Band minimum with Rashba spin–orbit coupling and a Zeeman term, in a centred rectangular lattice with plane group cm

A spin-½ particle in the infinite plane has H = p² + 0.3 p₁σy − 0.3 p₂σx + 0.05 σz + V, where p₁ and p₂ are the components of −i∇ along ∇x and across it (on the side of ∇y), and

V = −0.5 C₁ + 0.4 C₂
C₁ = cos x cos y
C₂ = sin 2y

The coordinates are the phases bᵢ·r of the conventional cell's reciprocal basis, so ∇² = ∂x² + 0.5∂y², with energies in units of ħ²b₁²/2m. Reciprocal vectors G = (h, j) have integer entries with h + j even, and |G|² = h² + 0.5j². Bound its least energy E₁ over all Bloch vectors.

Bounds are rounded outwards (lower ones down, upper ones up), and squared distances are rounded up. Percentages come from the printed numbers.

Term by term V ≥ −(0.5×1 + 0.4×1) = −0.9, and subdividing the cell proves V ≥ v = −0.786. First bound E₀, the least energy of p² + V, whose eigenfunction is positive and so fully symmetric.

function | t = p² | mean square
f₁ = 1 | 0 | 1
f₂ = cos x cos y | 1.5 | 1/4
f₃ = cos x sin y | 1.5 | 1/4
f₄ = cos 2y | 2 | 1/2
f₅ = sin 2y | 2 | 1/2
f₆ = cos 2x | 4 | 1/2
f₇ = cos x sin 3y | 5.5 | 1/4
f₈ = cos 2x cos 2y | 6 | 1/4

C₁f₁ = f₂
C₂f₁ = f₅
Vf₁ = −0.5 f₂ + 0.4 f₅
C₁f₂ = (1/4) f₁ + (1/4) f₄ + (1/4) f₆ + (1/4) f₈
C₂f₂ = (1/2) f₃ + (1/2) f₇
Vf₂ = −0.125 f₁ + 0.2 f₃ − 0.125 f₄ − 0.125 f₆ + 0.2 f₇ − 0.125 f₈

Orthogonal to f₁ and f₂, p² + V ≥ t + v ≥ 1.5 − 0.786 = 0.714. So E = −0.103 is a lower bound if the Schur complement of p² + V − E on f₁ and f₂ is nonnegative. Each other function lowers that by at most the product of its couplings over t + v − E, which leaves [[a, b], [b, c]], with
a = 0.103 − 0.08/1.317 ≥ 0.0422
c = 0.40075 − 0.01/0.817 − 0.0078125/1.317 − 0.0078125/3.317 − 0.01/4.817 − (1/256)/5.317 ≥ 0.3774
b = −0.125
As a > 0 and ac ≥ b², E₀ ≥ −0.103. From above, f₁ + u f₂ has energy (−0.25 u + 0.375 u²)/(1 + 0.25 u²), and u = 0.32 gives E₀ ≤ −0.040. More functions give −0.08137 ≤ E₀ ≤ −0.08136.

Without V the least energy is min [p² − √(0.09 p² + 0.0025)] = −0.05, so E₁ ≥ −0.8360. Multiplying the minimizing spinor plane wave by that eigenfunction gives E₁ ≤ E₀ − 0.05 ≤ −0.1313. Completing squares, H = (p₁ + 0.15σy)² + (p₂ − 0.15σx)² − 0.045 + 0.05σz + V. A gauge field, even a matrix one, can't bring the kinetic energy below that of the spinor's modulus, so this diamagnetic inequality gives E₁ ≥ E₀ − 0.045 − 0.05 ≥ −0.1764. Or give a share s of p² to the spin terms and the rest to V, and add the two parts' least energies. These rows include the best of s = 0.1, 0.2, …, 0.9:

s | spin part ≥ | lattice part ≥ | E₁ ≥
0.1 | −0.2278 | −0.0903 | −0.3181
0.3 | −0.0834 | −0.1156 | −0.1990
0.5 | −0.0589 | −0.1592 | −0.2181

V's symmetries, with the spin turned to match and time reversed for each reflection, leave 1/2 of the zone, a quadrilateral with corners (3/4, 0), (1/4, 1), (−1/4, 1) and (−3/4, 0). Keep 86 spinor waves, and use H ≥ p² − 0.3 |p| − 0.836 on the rest, with |p| ≥ |G| − max |k|, in a Schur complement at energy 0.6, to get a lower matrix. Cut the domain into cells, and let μ be the lower matrix's least eigenvalue at k, which is at most the lowest band there. For any point c, μ − |k − c|² is concave in k, so its least value at the corners bounds the whole cell. With rounded entries, eight triangles give E₁ ≥ −0.1840:

corners | μ there | c | squared distance to c | least difference
(−1/8, 1/2), (−1/4, 1), (−1/2, 1/2) | −0.0747, 0.0986, 0.0391 | (−0.16, 0.5) | 0.0013, 0.1331, 0.1156 | −0.0765
(0, 0), (−1/2, 1/2), (−3/4, 0) | −0.1356, 0.0391, 0.1200 | (−0.2, 0) | 0.0400, 0.2150, 0.3025 | −0.1825
(0, 0), (−1/8, 1/2), (−1/2, 1/2) | −0.1356, −0.0747, 0.0391 | (−0.13, 0.13) | 0.0254, 0.0685, 0.2054 | −0.1663
(1/4, 1/2), (−1/4, 1), (−1/8, 1/2) | −0.0479, 0.0986, −0.0747 | (0.03, 0.51) | 0.0485, 0.1985, 0.0241 | −0.0999
(1/4, 1/2), (−1/8, 1/2), (0, 0) | −0.0479, −0.0747, −0.1356 | (0.03, 0.17) | 0.1029, 0.0785, 0.0154 | −0.1532
(1/4, 1/2), (1/4, 1), (−1/4, 1) | −0.0479, 0.1200, 0.0986 | (0.1, 0.65) | 0.0338, 0.0838, 0.1838 | −0.0852
(3/4, 0), (1/4, 1/2), (0, 0) | 0.0986, −0.0479, −0.1356 | (0.22, 0) | 0.2809, 0.1259, 0.0484 | −0.1840
(3/4, 0), (1/4, 1), (1/4, 1/2) | 0.0986, 0.1200, −0.0479 | (0.44, 0.41) | 0.1802, 0.2102, 0.0402 | −0.0902

Ritz's value at about (0.003, 0), found by the bisection below, gives E₁ ≤ −0.135594. The slack is the distance to the best upper bound, as a share of E₀ − E₁ ≈ 0.0542. Now bisect the worst cell repeatedly, each half keeping its parent's bound if that is better. Here the corner values and distances aren't rounded.

method | E₁ ≥ | slack | time
diamagnetic | −0.1764 | 75% | –
sharing, s = 0.3 | −0.1990 | 117% | –
two triangles | −0.4533 | 586% | 11 ms
eight triangles | −0.1835 | 88% | 64 ms
30 triangles | −0.1371 | 2.8% | 0.3 s
120 triangles | −0.135597 | 0.0055% | 1.1 s

So −0.135597 ≤ E₁ ≤ −0.135594. The spin terms gain between 1.08 and 1.09 times what they do without V. At other couplings:

spin–orbit terms times | E₀ − E₁ | without V | a near-best k
0.5 | [0.0510, 0.0511] | 0.0500 | (0, 0)
1 | [0.0542, 0.0543] | 0.0500 | (0.003, 0)
1.5 | [0.0704, 0.0706] | 0.0630 | (0.20, 0.02)